A quantum Hall bilayer at total filling 1 of the n = 2 Landau level, with bare Coulomb repulsion

Spin-polarized electrons, half in each of two infinite planes, are confined to the n = 2 Landau level, at total filling ν = 1, with no tunnelling. Lengths are in magnetic lengths ℓ, and energies in e²/ℓ. The pair potential is v(r) = 1/r, with transform v̂(k) = 2π/k. The level's form factor is F = 1 − x + (1/8)x², with x = k². Between the layers it is v_o = v(√(r² + d²)), for separations d = 0.5, 1.5 and 3. We bound ε, the least interaction energy per particle less the uniform mean field, in this projected model.

Bounds are rounded outwards: lower ones and their terms down, and upper ones (the trial states' energies) up. Gaps and percentages come from the printed numbers.

A particle has on average aₘ ≥ 0 partners of relative angular momentum m in its own layer, and bₘ ≥ 0 in the other. The guiding centres Rⱼ have three nonnegative structure factors s = ⟨|Σⱼσⱼ exp(ik·Rⱼ)|²⟩/N, averaged over angles. In s₊, σ = 1 and the mean density's peak is removed; in s₋, σ = ±1 by layer; and in sₓ, σ flips the layer. With [f] = ∫s f exp(−x/2) dx, x = k² and Laguerre's Lₘ(x),

aₘ = 1 − 2(−1)ᵐ + ([Lₘ]₊ + [Lₘ]₋)/2, bₘ = 1 + ([Lₘ]₊ − [Lₘ]₋)/2, [Lₘ]ₓ = (−1)ᵐ(2 − bₘ).

The last relation holds because swapping a pair's labels is, by the statistics, swapping its positions. Likewise aₘ = 0 for even m. With U_± = F²(v̂ ± v̂_o)/(8π), ε = ε₀ + ([U₊]₊ + [U₋]₋)/2, where ε₀ = −½∫(U₊ + U₋) exp(−x/2) dx = −0.40146, rounded down. Since s ≥ 0, any W ≤ U has [W] ≤ [U], and any Y ≥ 0 has [Y] ≥ 0. A certificate is a W whose moment the constraints bound from below. Interval arithmetic proves each inequality for all x > 0.

d = 0.5.
W₊ = 0.0205L₀ + 0.014L₂ + 0.0215L₄ + 0.0015L₅ = 0.0575 − 0.1215x + 0.158x²/2 − 0.101x³/6 + 0.029x⁴/24 − 0.0015x⁵/120 ≤ U₊
W₋ = 0.0215L₀ + 0.014L₂ + 0.0215L₄ + 0.0015L₅ = 0.0585 − 0.1215x + 0.158x²/2 − 0.101x³/6 + 0.029x⁴/24 − 0.0015x⁵/120 ≤ U₋
Y = 0.001L₀ ≥ 0

x | 0.5 | 1.2 | 2 | 3.4 | 8.4 | 8.6 | 19.2
U₊ | 0.1698 | 0.0001 | 0.0660 | 0.1728 | 0.2148 | 0.2839 | 49.31
W₊ | 0.0145 | −0.0012 | 0.0148 | 0.0518 | 0.1271 | 0.1701 | 39.29
U₋ | 0.0297 | 0.00004 | 0.0224 | 0.0745 | 0.1331 | 0.1774 | 39.39
W₋ | 0.0155 | −0.0002 | 0.0158 | 0.0528 | 0.1281 | 0.1711 | 39.30
Y | 0.0010 | 0.0010 | 0.0010 | 0.0010 | 0.0010 | 0.0010 | 0.0010

So [W₊]₊ + [W₋]₋ − [Y]ₓ = 0.218 − 0.115ν + 0.003a₅, and ε ≥ −0.40146 + 0.05150 = −0.34996.

d = 1.5.
W₊ = 0.0264L₀ + 0.01705L₂ + 0.02585L₄ + 0.0027L₅ = 0.072 − 0.151x + 0.19915x²/2 − 0.1304x³/6 + 0.03935x⁴/24 − 0.0027x⁵/120 ≤ U₊
W₋ = 0.0264L₀ + 0.01695L₂ + 0.02585L₄ + 0.0027L₅ = 0.0719 − 0.1508x + 0.19905x²/2 − 0.1304x³/6 + 0.03935x⁴/24 − 0.0027x⁵/120 ≤ U₋

x | 0.5 | 1.2 | 2 | 3.3 | 7.8 | 8.7 | 17.5
U₊ | 0.1343 | 0.0001 | 0.0495 | 0.1292 | 0.0589 | 0.2661 | 28.41
W₊ | 0.0188 | −0.00002 | 0.0199 | 0.0627 | 0.0581 | 0.2554 | 28.29
U₋ | 0.0652 | 0.0001 | 0.0389 | 0.1133 | 0.0571 | 0.2598 | 28.30
W₋ | 0.0188 | 0.00004 | 0.0200 | 0.0627 | 0.0565 | 0.2532 | 28.28

So [W₊]₊ + [W₋]₋ = 0.2662 − 0.144ν + 0.0001b₂ + 0.0054a₅, and ε ≥ −0.40146 + 0.06110 = −0.34036.

d = 3.
W₊ = 0.0265L₀ + 0.017L₂ + 0.026L₄ + 0.003L₅ = 0.0725 − 0.153x + 0.203x²/2 − 0.134x³/6 + 0.041x⁴/24 − 0.003x⁵/120 ≤ U₊
W₋ = W₊ ≤ U₋

x | 0.5 | 1.2 | 2.5 | 4 | 7.8 | 8.3 | 17.4 | 17.6
U₊ | 0.1117 | 0.0001 | 0.0824 | 0.1253 | 0.0580 | 0.1492 | 27.56 | 29.16
W₊ | 0.0187 | −0.0001 | 0.0397 | 0.0669 | 0.0576 | 0.1477 | 27.21 | 28.76
U₋ | 0.0878 | 0.0001 | 0.0810 | 0.1247 | 0.0580 | 0.1492 | 27.56 | 29.16

So [W₊]₊ + [W₋]₋ = 0.266 − 0.145ν + 0.006a₅, and ε ≥ −0.40146 + 0.06050 = −0.34096.

Upper bounds come from Hartree–Fock states. In a coherent one every electron is in the layers' even superposition, and in a staggered one each layer has its own shifted copy of the pattern.

State | d = 0.5 | d = 1.5 | d = 3
coherent uniform occupation | −0.3306 | −0.2878 | −0.2616
staggered stripes | −0.3111 (period 7.8) | −0.3078 (period 6.4) | −0.3074 (period 6.2)
staggered triangular Wigner crystal | −0.2933 | −0.2902 | −0.2896
staggered square Wigner crystal | −0.2975 | −0.2912 | −0.2901
staggered square crystal of 2-particle bubbles | −0.3040 | −0.3025 | −0.3020

Optimized lower bounds follow, first from the pair constraints up to a given m, and last with one group of them left out.

Constraints | d = 0.5 | d = 1.5 | d = 3 | Time
s ≥ 0 alone | −0.4015 | −0.4015 | −0.4015 | –
m ≤ 1 | −0.4015 | −0.4015 | −0.4015 | 0.2 s
m ≤ 3 | −0.4015 | −0.4015 | −0.4015 | 0.2 s
m ≤ 5 | −0.3484 | −0.3403 | −0.3401 | 0.3 s
m ≤ 7 | −0.3478 | −0.3397 | −0.3395 | 0.2 s
m ≤ 11 | −0.3467 | −0.3394 | −0.3393 | 0.5 s
m ≤ 15 | −0.3464 | −0.3393 | −0.3392 | 0.5 s
m ≤ 19 | −0.3464 | −0.3393 | −0.3392 | 1.0 s
m ≤ 19 without the statistics' zeros | −0.3472 | −0.3400 | −0.3398 | –
m ≤ 18 without aₘ ≥ 0 | −0.3464 | −0.3396 | −0.3395 | –
m ≤ 19 without bₘ ≥ 0 | −0.3466 | −0.3393 | −0.3392 | –
m ≤ 19 without sₓ ≥ 0 | −0.3468 | −0.3393 | −0.3392 | –

With gaps relative to the best trial energy:
At d = 0.5, −0.3464 ≤ ε ≤ −0.3306 (4.8%).
At d = 1.5, −0.3393 ≤ ε ≤ −0.3078 (10%), so the coherent uniform state (Halperin's 111) isn't the ground state.
At d = 3, −0.3392 ≤ ε ≤ −0.3074 (10%), so the coherent uniform state (Halperin's 111) isn't the ground state.

The first amplitudes at the relaxations' optima are uncertified, and 0 means under 0.0005.

m | 0 | 1 | 2 | 3 | 4 | 5 | 6 | 7
pseudopotential Vₘ in a layer | 0.506 | 0.360 | 0.373 | 0.315 | 0.337 | 0.259 | 0.226 | 0.205
d = 0.5, Vₘ across | 0.428 | 0.346 | 0.327 | 0.298 | 0.280 | 0.247 | 0.222 | 0.202
d = 0.5, aₘ | 0 | 2.09 | 0 | 1.09 | 0 | 0.04 | 0 | 3.95
d = 0.5, bₘ | 0.01 | 1.83 | 0.15 | 2.84 | 0 | 3.71 | 0.35 | 0
d = 1.5, Vₘ across | 0.325 | 0.290 | 0.268 | 0.249 | 0.232 | 0.215 | 0.200 | 0.187
d = 1.5, aₘ | 0 | 2.11 | 0 | 0.88 | 0 | 0 | 0 | 5.42
d = 1.5, bₘ | 0.50 | 1.21 | 0.92 | 2.14 | 0 | 2.38 | 1.10 | 0
d = 3, Vₘ across | 0.236 | 0.221 | 0.208 | 0.196 | 0.186 | 0.177 | 0.169 | 0.161
d = 3, aₘ | 0 | 2.11 | 0 | 0.88 | 0 | 0 | 0 | 5.42
d = 3, bₘ | 0.71 | 1.04 | 1.08 | 1.82 | 0 | 1.87 | 1.60 | 0